Glauber dynamics of a lattice gas on the breathing kagome lattice

Every site of the breathing kagome lattice (each site has 2 up-triangle bonds and 2 down-triangle bonds) has a particle (●) or none (○). A configuration's weight has a factor 1/3 per up-triangle bond with both ends occupied, 0 per down-triangle bond with both ends occupied and 1/2 per particle. At rate 1 each site is redrawn given the rest. Bound the generator's least nonzero decay rate Δ, for all large periodic systems whose sides are multiples of 6 cells.

All bounds and ranges are rounded outwards (lower limits down, upper ones up). The percentage width comes from the printed bounds.

Dobrushin's bound. A one-site difference between two coupled copies heals at rate 1. It spreads to a neighbour no faster than its influence, the total variation by which it changes that neighbour's law. So Δ ≥ 1 − Σ influence. Throughout, outside neighbours are treated as independent, even if shared or adjacent, which only adds cases. A site's law, as one neighbour (the partner) changes, with one row for each value of its odds:
other neighbours | odds ●:○ without the partner | P(●) if the partner is ●, ○ | influence
up-triangle bond:
up-triangle ●, down-triangle ●● | 0:1 | 0, 0 | 0
up-triangle ●, down-triangle ○○ | 1:6 | 1/19, 1/7 | 12/133
up-triangle ○, down-triangle ○○ | 1:2 | 1/7, 1/3 | 4/21
down-triangle bond:
up-triangle ●●, down-triangle ● | 0:1 | 0, 0 | 0
up-triangle ●●, down-triangle ○ | 1:18 | 0, 1/19 | 1/19
up-triangle ●○, down-triangle ○ | 1:6 | 0, 1/7 | 1/7
up-triangle ○○, down-triangle ○ | 1:2 | 0, 1/3 | 1/3
Here 1 − (2·4/21 + 2·1/3) is −1/21, so it fails.

Pairs. Minus the generator is a sum H of projectors hₓ = 1 − (conditional average over site x), which commute unless adjacent, so H² ≥ H + Σ{h,h′} over bonds. Also {h,h′} ≥ −c(h + h′), with c the two sites' maximal correlation given the rest. The largest distinct values:
bond | their odds without each other | joint weights | c²
up-triangle | 1:2, 1:2 | [[1,6], [6,12]] | 24²/(7·18·7·18) = 16/441
down-triangle | 1:2, 1:2 | [[0,1], [1,2]] | 1²/(1·3·1·3) = 1/9
So the largest c on each bond equals the largest influence, and this gains nothing on Dobrushin.

The coefficient of h may depend on the other sites, which h leaves alone. An exact check shows {h,h′} + ah + a′h′ ≥ 0 with these a, listed by the site's odds without its partner, for partner ●, ○ (a dash where h vanishes):
down-triangle bond: 1:18 → –, 0.053; 1:6 → –, 0.143; 1:2 → –, 0.334
up-triangle bond: 1:6 → 0.397, 0.072; 1:2 → 0.541, 0.116
Over its bonds, a site's a add up to 2·0.053 + 2·0.397 = 0.9 amid up-triangle ●●, down-triangle ○○; 2·0.143 + 0.072 + 0.541 = 0.899 amid up-triangle ●○, down-triangle ○○; 2·0.334 + 2·0.116 = 0.9 amid up-triangle ○○, down-triangle ○○. The largest possible sum is 0.9, so Δ ≥ 0.1.

Clusters. A semidefinite program shares the products in H² among the bonds and the connected sets of k sites, so that each set's Σb{h,h′} + Σah is ≥ 0 for every boundary. Then Δ ≥ 1 − Σa, summed over the sets that contain a site.
k | shapes | boundary cases | Δ ≥ (each a constant) | Δ ≥ (each a depends on the neighbours) | unknowns in the latter | seconds
2 | 2 | 14 | fails (≈ −0.048) | 0.102 | 7 | 0.02
3 | 3 | 62 | 0.476 | 0.509 | 29 | 0.06
4 | 4 | 194 | 0.487 | 0.518 | 59 | 0.3
5 | 6 | 686 | 0.521 | 0.545 | 127 | 3
Without the positive products of non-neighbours, k = 5 gives 0.512.

Upper bound. Δ ≤ ⟨H²⟩/⟨H⟩ for any test function. Take Σεₓuₓ, with u = 1, 0 on ●, ○ and ε having phases in multiples of π/3 whose differences have mean cosine −1/2 on up-triangle bonds and −1/2 on down-triangle bonds (averaging over the pattern's symmetric images gives every such bond that mean). With dₓ = hₓuₓ, the ratio is 1 + 2Σ_bonds Re(ε*ε′)⟨dd′⟩/Σ_sites |ε|²⟨d²⟩. Each average lies between its extremes over all boundary conditions of a surrounding patch:
patch | ⟨d²⟩ | ⟨dd′⟩ up-triangle | ⟨dd′⟩ down-triangle | Δ ≤
7 sites (0.02 s) | 0.1 to 0.192 | 0.0099 to 0.0318 | 0.0248 to 0.0541 | 0.820
10 sites (0.02 s) | 0.101 to 0.171 | 0.0101 to 0.0271 | 0.025 to 0.0495 | 0.795
14 sites (0.05 s) | 0.102 to 0.132 | 0.0101 to 0.0196 | 0.0259 to 0.0403 | 0.728
20 sites (0.8 s) | 0.113 to 0.129 | 0.011 to 0.0152 | 0.0272 to 0.0339 | 0.704
Per cell, the last is 1 + (−3·0.011 − 3·0.0272)/(3·0.129). So 0.545 ≤ Δ ≤ 0.704, a width of 23% of the upper bound.